Density-matrix bounds for FClN⁺ as the N–Cl bond stretches, (6e, 6o)

The model geometry is Cs, with these bond lengths in Å: N–Cl 1.43; Cl–F 1.64. Angle: F–Cl–N 119°. From there N–Cl is set to r = 1.2, 1.43, 1.7, 2.1, 2.4, 2.9 and 3.6 Å, the pieces moving rigidly. At each point H is the Coulomb Hamiltonian of 6 electrons in the 6 natural orbitals of a ¹A′ CASSCF/cc-pVDZ solution, with 13 inner orbitals (11 a′, 2 a″) kept full. This finite model is defined by its integrals in double precision, and its lower bounds say nothing about the continuum.

Orbitals at 1.43 Å (Cs labels; main atomic weights):
1 (a′): σ(N–Cl); N 2p 51%, Cl 3p 43%
2 (a″): π(N–Cl); Cl 3p 62%, N 2p 30%
3 (a′): in-plane π(N–Cl); N 2p 65%, F 2p 15%
4 (a′): mixed; Cl 3p 37%, N 2p 31%
5 (a″): π*(N–Cl); N 2p 67%, Cl 3p 28%
6 (a′): σ*(N–Cl); Cl 3p 39%, N 2p 34%

E(r) is H's lowest singlet eigenvalue, in millihartree (mEh) from −612.737 hartree. The correlation energy will mean its depth below the restricted Hartree–Fock solution of H that is reached from Φ, the closed-shell determinant of these orbitals with most weight in that state. How do the lower bounds hold up along this path, and do MP2 or coupled cluster fall below them?

Energy bounds are rounded outwards (lower ones down, upper ones up), and MP2, CCSD and CCSD(T) energies towards E. The bounds' gaps, and the percentages that follow, come from the printed numbers.

⟨H⟩ is linear in the one- and two-electron density matrices (the moments), so its minimum under conditions that every state obeys is a lower bound, here certified in interval arithmetic. The minimizing moments are called the optimum. With annihilators a, occupations n = a†a and their total N, ⟨B†B⟩ ≥ 0 for any linear combination B of monomials aa (D), a†a† (Q) or a†a (G). For aaa (T1) or a†aa (T2), the three-electron terms cancel in ⟨B†B + BB†⟩ ≥ 0. The moments are spin-invariant, and obey the sum rules ⟨X(N − 6)⟩ = ⟨XS_z⟩ = 0 for X = 1 or a†a.

Full CI gives the trial state Ψ (¹A′), which is numerically exact, so the gaps below are the lower bounds' own slack.
r | natural occupations | weight of Φ | correlation energy | E ≤
1.2 Å | 1.98 1.96 1.96 0.04 0.04 0.02 | 0.95 | 98.8 | 1.802
1.43 Å | 1.97 1.93 1.92 0.08 0.07 0.03 | 0.91 | 122 | −131.898
1.7 Å | 1.94 1.90 1.86 0.12 0.12 0.06 | 0.86 | 121 | −95.412
2.1 Å | 1.97 1.88 1.60 0.40 0.12 0.02 | 0.75 | 87.5 | −18.422
2.4 Å | 1.99 1.82 1.37 0.63 0.18 0.01 | 0.62 | 89.4 | 8.232
2.9 Å | 1.99 1.63 1.24 0.76 0.37 0.01 | 0.51 | 102 | 39.521
3.6 Å | 2.00 1.26 1.15 0.81 0.77 0.01 | 0.37 | 128 | 56.029

Lower bounds, with each gap as a share of the correlation energy:
r | DQ | DQG | DQG+T1 | DQG+T1+T2
1.2 Å | −475 (483%) | −1.77 (3.6%) | −0.44 (2.3%) | 1.394 (0.41%)
1.43 Å | −859 (596%) | −138.68 (5.6%) | −136.12 (3.5%) | −132.802 (0.74%)
1.7 Å | −1159 (879%) | −107.76 (10%) | −102.50 (5.9%) | −97.362 (1.6%)
2.1 Å | −813 (908%) | −26.87 (9.7%) | −23.75 (6.1%) | −19.593 (1.3%)
2.4 Å | −450 (513%) | 3.30 (5.5%) | 4.67 (4.0%) | 7.584 (0.72%)
2.9 Å | −379 (410%) | 35.87 (3.6%) | 36.83 (2.6%) | 39.049 (0.46%)
3.6 Å | −401 (357%) | 54.493 (1.2%) | 55.018 (0.79%) | 55.940 (0.070%)
mean seconds | 0.04 | 0.06 | 0.1 | 0.5

Next is the DQG optimum, uncertified. An eigenvalue is the least value of a condition's mean square over B with coefficients of norm 1 (– if above −10⁻⁵). At 2.1 Å, 2.4 Å, 2.9 Å and 3.6 Å another singlet is so close that the optimum may resemble a mixture of states.
r | DQG gap | largest difference from Ψ's occupations | T1 eigenvalue | T2 eigenvalue | gap closed by T1
1.2 Å | 3.572 | 0.0046 | −0.0033 | −0.0047 | 37%
1.43 Å | 6.782 | 0.014 | −0.0080 | −0.012 | 38%
1.7 Å | 12.348 | 0.033 | −0.020 | −0.025 | 43%
2.1 Å | 8.448 | 0.046 | −0.011 | −0.015 | 37%
2.4 Å | 4.932 | 0.024 | −0.0093 | −0.017 | 28%
2.9 Å | 3.651 | 0.018 | −0.025 | −0.036 | 26%
3.6 Å | 1.536 | 0.040 | −0.095 | −0.14 | 34%

At 1.43 Å, Ψ has the leading weights |222000⟩ 0.913, |220200⟩ 0.022, |211110⟩ 0.019 (digits are occupations of that point's natural orbitals, in order). The DQG optimum violates T2, for example on orbitals 2 [π(N–Cl)], 3 [in-plane π(N–Cl)], 4 [mixed] and 5 [π*(N–Cl)]. Take B₁ = a†₃↓a₄↑a₂↑ and B₂ = a†₄↓a₅↑a₄↑ (braces are anticommutators).
rounded mean of | Ψ | DQG
{B₁†, B₁} = n₂↑(1−n₃↓)n₄↑ + (1−n₂↑)n₃↓(1−n₄↑) = n₃↓ − n₂↑n₃↓ + n₂↑n₄↑ − n₃↓n₄↑ | 0.0436 | 0.0485
{B₂†, B₂} = n₄↑(1−n₄↓)n₅↑ + (1−n₄↑)n₄↓(1−n₅↑) | 0.0091 | 0.0045
{B₁†, B₂} = −[n₄↑ + (1−n₄↑)]a†₂↑a†₄↓a₅↑a₃↓ = −a†₂↑a†₄↓a₅↑a₃↓ | 0.0168 | 0.0188
In the last column the cross term's size exceeds the Cauchy–Schwarz limit √(0.0485×0.0045) = 0.0148. For B = B₁ − 2B₂, ⟨B†B + BB†⟩ = 0.0485 + 4×0.0045 − 4×0.0188 = −0.0087, against 0.0128 in Ψ. Alone, this 2×2 block gives E ≥ −138.57, closing 1.6% of the gap.

That optimum also violates T1, for example on orbitals 2 [π(N–Cl)], 4 [mixed] and 5 [π*(N–Cl)]. Take B₁ = a₅↑a₄↑a₂↓ and B₂ = a₅↑a₄↓a₂↑.
rounded mean of | Ψ | DQG
{B₁†, B₁} = n₂↓n₄↑n₅↑ + (1−n₂↓)(1−n₄↑)(1−n₅↑) = 1 − n₂↓ − n₄↑ − n₅↑ + n₂↓n₄↑ + n₂↓n₅↑ + n₄↑n₅↑ | 0.0098 | 0.0038
{B₂†, B₂} = n₂↑n₄↓n₅↑ + (1−n₂↑)(1−n₄↓)(1−n₅↑) | 0.0028 | 0.0023
{B₁†, B₂} = [n₅↑ + (1−n₅↑)]a†₂↓a†₄↑a₄↓a₂↑ = a†₂↓a†₄↑a₄↓a₂↑ | 0.0032 | 0.0060
In the last column the cross term's size exceeds the Cauchy–Schwarz limit √(0.0038×0.0023) = 0.0030. For B = B₁ − B₂, ⟨B†B + BB†⟩ = 0.0038 + 0.0023 − 2×0.0060 = −0.0059, against 0.0062 in Ψ. Alone, this 2×2 block gives E ≥ −138.66, closing 0.3% of the gap.

At 1.7 Å, where the DQG gap is largest in mEh, Ψ has the leading weights |222000⟩ 0.861, |211110⟩ 0.029, |220020⟩ 0.026. The DQG optimum violates T2, for example on orbitals 2 [mixed π], 3 [in-plane π(N–Cl)], 4 [π*(N–Cl)] and 5 [σ*(Cl–F)]. Take B₁ = a†₃↓a₅↑a₂↑ and B₂ = a†₅↓a₅↑a₄↑.
rounded mean of | Ψ | DQG
{B₁†, B₁} = n₂↑(1−n₃↓)n₅↑ + (1−n₂↑)n₃↓(1−n₅↑) = n₃↓ − n₂↑n₃↓ + n₂↑n₅↑ − n₃↓n₅↑ | 0.058 | 0.070
{B₂†, B₂} = n₄↑n₅↑(1−n₅↓) + (1−n₄↑)(1−n₅↑)n₅↓ | 0.013 | 0.000
{B₁†, B₂} = [n₅↑ + (1−n₅↑)]a†₂↑a†₅↓a₄↑a₃↓ = a†₂↑a†₅↓a₄↑a₃↓ | 0.020 | 0.025
In the last column B₂ has a mean square of about zero, which by Cauchy–Schwarz leaves no room for such a cross term. For B = B₁ − 2B₂, ⟨B†B + BB†⟩ = 0.070 + 4×0.000 − 4×0.025 = −0.030, against 0.030 in Ψ. Alone, this 2×2 block gives E ≥ −107.20, closing 4.5% of the gap.

That optimum also violates T1, for example on orbitals 2 [mixed π], 3 [in-plane π(N–Cl)], 4 [π*(N–Cl)] and 5 [σ*(Cl–F)]. Take B₁ = a₄↑a₃↓a₃↑ and B₂ = a₅↓a₃↑a₂↑.
rounded mean of | Ψ | DQG
{B₁†, B₁} = n₃↑n₃↓n₄↑ + (1−n₃↑)(1−n₃↓)(1−n₄↑) = 1 − n₃↑ − n₃↓ − n₄↑ + n₃↑n₃↓ + n₃↑n₄↑ + n₃↓n₄↑ | 0.057 | 0.078
{B₂†, B₂} = n₂↑n₃↑n₅↓ + (1−n₂↑)(1−n₃↑)(1−n₅↓) | 0.013 | 0.001
{B₁†, B₂} = −[n₃↑ + (1−n₃↑)]a†₃↓a†₄↑a₅↓a₂↑ = −a†₃↓a†₄↑a₅↓a₂↑ | −0.020 | −0.025
In the last column the cross term's size exceeds the Cauchy–Schwarz limit √(0.078×0.001) = 0.009. For B = B₁ + 3B₂, ⟨B†B + BB†⟩ = 0.078 + 9×0.001 − 6×0.025 = −0.063, against 0.054 in Ψ. Alone, this 2×2 block gives E ≥ −107.39, closing 3.0% of the gap.

At 3.6 Å, Ψ has the leading weights |222000⟩ 0.365, |200220⟩ 0.156, |220200⟩ 0.121. The DQG optimum violates T1, for example on orbitals 2 [σ(N–Cl)], 4 [σ*(N–Cl)] and 5 [N 2pπ]. For B = a₅↑a₄↑a₂↓, {B†, B} = n₂↓n₄↑n₅↑ + (1−n₂↓)(1−n₄↑)(1−n₅↑) = 1 − n₂↓ − n₄↑ − n₅↑ + n₂↓n₄↑ + n₂↓n₅↑ + n₄↑n₅↑ has the mean 0.002 in Ψ, but −0.025 in that optimum. Alone, this inequality, the better of two tried, gives E ≥ 54.518, closing 1.6% of the gap.

MP2, CCSD (iterated from the CISD amplitudes) and CCSD(T) are floating-point values for the same H, on the restricted Hartree–Fock solution that Φ relaxes to. A value below a lower bound is marked with the first rung that shows it. A – means that the method was not run, the reference being too poor, or did not converge. Unmarked values lie above E.
r | HOMO–LUMO gap (hartree) | MP2 | CCSD | CCSD(T)
1.2 Å | 0.76 | 7.6 | 2.94 | 2.53
1.43 Å | 0.60 | −116.5 | −128.4 | −130.75
1.7 Å | 0.55 | −49.0 | −88.7 | −94.67
2.1 Å | 0.51 | 19.4 | −13.0 | −16.50
2.4 Å | 0.44 | 54.3 | 13.2 | 9.42
2.9 Å | 0.31 | 99.5 | 46.2 | 37.0 < DQG+T1+T2
3.6 Å | 0.19 | 143.3 | – | –
CCSD(T) is below this H's exact energy at 2.9 Å, by at least 39.049 − 37.0 = 2.049 mEh (2.0% of the correlation energy).

One point's lower bound and another's upper bound enclose E(3.6 Å) − E(1.43 Å), which the trial energies put at 187.927.
conditions | at least | at most | width over that
DQG | 54.493 − (−131.898) = 186.391 | 56.029 − (−138.68) = 194.709 | 4.4%
DQG+T1 | 55.018 − (−131.898) = 186.916 | 56.029 − (−136.12) = 192.149 | 2.8%
DQG+T1+T2 | 55.940 − (−131.898) = 187.838 | 56.029 − (−132.802) = 188.831 | 0.53%
DQG proves that 1.43 Å is the lowest of these points in this orbital space, whereas DQ cannot rule out 1.2 Å, 1.7 Å, 2.1 Å, 2.4 Å, 2.9 Å or 3.6 Å.